Seven quantum particles joined as a network of 13 bonds: bounds from springs

Seven distinguishable particles of mass 1, except that number 1 has mass 2, move in the three-dimensional continuum at zero total momentum. They are bonded along 14, 17, 25, 26, 27, 35, 36, 37, 45, 46, 56, 57, 67, and H = Σpᵢ²/2mᵢ + Σ_bonds v(r), with ħ = 1. Bound the ground-state energy E for v = ln r and v = r⁴.

Bounds are rounded outwards (lower ones down, upper ones up), and the constants in their formulas in the safe direction. Percentages come from the printed numbers.

If the kinetic energy is at least Σap², with each p conjugate to its bond, then E is at least the sum of the lowest levels e(a) of ap² + v. The naive split divides each particle's 1/2m equally among its bonds. Any springs kr²/2 on the bonds give a split that wastes nothing: if their ground state has ⟨r²⟩ = (3/2)D on a bond, then a = kD²/2 and p = Σₗ⟨rₗ·r⟩pₗ/⟨r²⟩ (optimized Hall–Post). In the tables D, a and e are rounded down in turn, and sums count each bond of a row. For k = 1 the normal modes' z = ω² solve (z − 3)(z − 6)(z⁴ − 16z³ + 87z² − 181z + 112) = 0, and are 1.06, 2.94, 3, 5.63, 6, 6.36, so Σω = ΣD ≈ 11.82.
bonds | naive a | D | a
14 | 1/8 + 1/6 = 7/24 | 0.94790 | 0.44925
17 | 1/8 + 1/10 = 9/40 | 0.89754 | 0.40278
25, 26, 35, 36 | 1/6 + 1/10 = 4/15 | 0.93019 | 0.43262
27, 37 | 1/6 + 1/10 = 4/15 | 0.93183 | 0.43415
45, 46 | 1/6 + 1/10 = 4/15 | 0.95884 | 0.45968
56 | 1/10 + 1/10 = 1/5 | 0.81649 | 0.33332
57, 67 | 1/10 + 1/10 = 1/5 | 0.82958 | 0.34410

For v = ln r, scaling gives e(a) ≥ 1.04433 + (ln a)/2. The best springs obey k ∝ 1/D, solved by iteration (0.05 s) and rounded.
bond | naive e | e at k = 1 | tuned k | D | a | e
14 | 0.4282 | 0.64424 | 0.82 | 1.03743 | 0.44126 | 0.63526
17 | 0.2985 | 0.58964 | 0.89 | 0.95592 | 0.40663 | 0.59440
25 (×4) | 0.3834 | 0.62538 | 0.86 | 0.99298 | 0.42398 | 0.61529
27 (×2) | 0.3834 | 0.62714 | 0.86 | 0.99316 | 0.42413 | 0.61547
45 (×2) | 0.3834 | 0.65571 | 0.82 | 1.04224 | 0.44536 | 0.63989
56 | 0.2396 | 0.49500 | 1 | 0.85048 | 0.36165 | 0.53579
57 (×2) | 0.2396 | 0.51091 | 0.99 | 0.86164 | 0.36749 | 0.54380
Summing over bonds gives E ≥ 4.5127 (naive), 7.81792 (k = 1) and 7.82493 (tuned k). Parabolas α + 0.611 kr²/2 that touch v lie above it, so envelope theory gives Σα + (3/2)Σω ≤ −2.4792 + 16.6372 × √0.611, and E ≤ 10.5256. A Gaussian with variances sD has ⟨H⟩ ≤ 4.1593/s + 6.5 ln s + 4.5291, so E ≤ 8.1272 at s = 0.64. Write it as exp(−ρ²/4s). Any function of this hyperradius ρ sees at most −0.92429∇² + 13 ln ρ − 13.890 in 18 dimensions, the operator that reproduces those terms, so E ≤ 8.0678.
Thus 7.82493 ≤ E ≤ 8.0678. Relative to ⟨T⟩ = 6.5, the three splits fall short by 55%, 3.8% and 3.7%, and the envelope misses by 38%. Tuning the springs closes 3% of the gap left at k = 1.

For v = r⁴, scaling gives e(a) ≥ 3.79967 a^(2/3). The best springs obey k ∝ D, solved by iteration (0.07 s) and rounded.
bond | naive e | e at k = 1 | tuned k | D | a | e
14 | 1.671 | 2.22880 | 0.99 | 0.95601 | 0.45240 | 2.23920
17 | 1.405 | 2.07232 | 0.95 | 0.91818 | 0.40045 | 2.06432
25 (×4) | 1.574 | 2.17345 | 0.98 | 0.94660 | 0.43906 | 2.19496
27 (×2) | 1.574 | 2.17857 | 0.98 | 0.94884 | 0.44114 | 2.20189
45 (×2) | 1.574 | 2.26316 | 1 | 0.96862 | 0.46911 | 2.29401
56 | 1.299 | 1.82664 | 0.87 | 0.84590 | 0.31126 | 1.74513
57 (×2) | 1.299 | 1.86581 | 0.89 | 0.85966 | 0.32886 | 1.81031
Summing over bonds gives E ≥ 19.565 (naive), 27.43664 (k = 1) and 27.44091 (tuned k). Parabolas α + 3.23 kr²/2 that touch v lie below it, so envelope theory gives Σα + (3/2)Σω ≥ −7.816 + 17.388 × √3.23, and E ≥ 23.434. A Gaussian with variances sD has ⟨H⟩ ≤ 4.3473/s + 168.18 s², so E ≤ 27.787 at s = 0.235. Functions of its hyperradius see at most −0.96607∇² + 0.46717 ρ⁴ in 18 dimensions, so E ≤ 27.696.
Thus 27.44091 ≤ E ≤ 27.696. Relative to the best upper bound, the three splits fall short by 29%, 0.94% and 0.92%, and the envelope misses by 15%. Tuning the springs closes 2% of the gap left at k = 1.